Delsarte–Yudin bounds for 38 quaternionic lines on ℍP³ with the frame potential (1 − r²)⁶

N = 38 lines in quaternionic 4-space act as classical particles. Unit vectors x and y have the distance r = √(1 − |⟨x,y⟩|²). The energy E sums (1 − r²)⁶ over all 703 pairs, and E₀ is its minimum.

Bounds are rounded outwards (lower ones down, upper ones up). Gaps come from the printed bounds.

With t = |⟨x,y⟩|², a pair has f(t) = t⁶. The zonal polynomials of ℍP³ are P₁ = (4t − 1)/3, P₂ = (15t² − 9t + 1)/7, P₃ = (55t³ − 55t² + 15t − 1)/14, P₄ = (1001t⁴ − 1430t³ + 660t² − 110t + 5)/126, … By the addition theorem, each structure factor S_k = 1 + (1/19) Σ_pairs P_k(t) is a sum of squares. For h = Σ c_k P_k,
E = 722 c₀ − 19 h(1) + Σ_pairs (f − h) + 19 Σ_(k≥1) c_k S_k,
so E₀ ≥ 722 c₀ − 19 h(1) if h ≤ f and c₁, c₂, … ≥ 0.

Where should h touch f? The uniform moments are ⟨t^j⟩ = 1/4, 1/12, 1/30, … If S₁ to S_m vanished, a particle's 37 partners would have Σ t^j = 38⟨t^j⟩ − 1 = 17/2, 13/6, 4/15, … up to j = m. Rule m, the Gauss or Radau quadrature for these sums, puts w partners at each root t of a polynomial. As f's derivatives are nonnegative, its Hermite interpolant there is an h ≤ f. Each has c_k ≥ 0, and proves E₀ ≥ 19 Σ w f. The last column is the rule's own 1 + Σ w P_(m+1)(t), which no real configuration can make negative. All entries are calculated from the unrounded t and w.
m | polynomial | t (w) | f(t) | lower bound | S_(m+1)
1 | 74t − 17 | 0.230 (37) | 0.0001470 | 0.1033 | −0.46
2 | t(51t − 13) | 0 (3.65), 0.255 (33.35) | 0, 0.0002743 | 0.1737 | 1.1
At m = 3, 75t² + 81t − 23 has a root outside (0, 1). Rule 2 has S₄ = 1.2, S₅ = 0.79, S₆ = 1.1, S₇ = 0.98, S₈ = 1.0, and nothing negative up to k = 14, so by duality those degrees add nothing.

For an explicit h of degree 2, round the nodes to 0, 0.25, 0.25 (doubled where h is tangent). Calculated unrounded and shown to 7 decimals, f's divided differences are
order 0: 0, 0.0002441, 0.0002441
order 1: 0.0009766, 0.0058594
order 2: 0.0195313
h = 0.0009766t + 0.0195313t(t − 0.25)
= −0.0039063t + 0.0195313t²
= 0.000651 + 0.0058594 P₁ + 0.0091146 P₂.
Here f − h = t(t − 0.25)² f⁽³⁾(ξ)/6 ≥ 0, h(1) = 0.015625 and E₀ ≥ 0.173.

The best of 1000 numerical descents has, numerically, 21 kinds of site, with t from 3×10⁻⁵ to 0.312. Its verified energy gives 0.1737 ≤ E₀ ≤ 0.1942. Relative to the upper bound, the gap is 47% at degree 1 and 11% at 2.

Of the remaining gap of 0.0205, Σ (f − h) supplies 72.9% (all shares are uncertified, and from unrounded values). Here the trial's pairs are assigned to the relaxed optimum's nearest shell in t:
r | partners, relaxed | partners, trial | share of gap
0.863 | 33.3 | 33.21 | 65.1%
1.000 | 3.65 | 3.79 | 7.8%
The S_k supply 27.1%. Forbidding P_k at degree 2 adds the last column to the relative gap. A 0 means zero within the solvers' tolerance.
k | c_k | relaxed S_k | trial S_k | share of gap | loss
1 | 0.00627 | 0 | 0.00012 | 0.1% | 90%
2 | 0.00985 | 0 | 0.029 | 27.0% | 36%

No slack term can exceed the gap, so a ground state has every r ≥ 0.67 (by interval bounds on the last f − h; the trial's least is 0.830) and S₁ ≤ 0.0205/(19c₁) ≤ 0.18.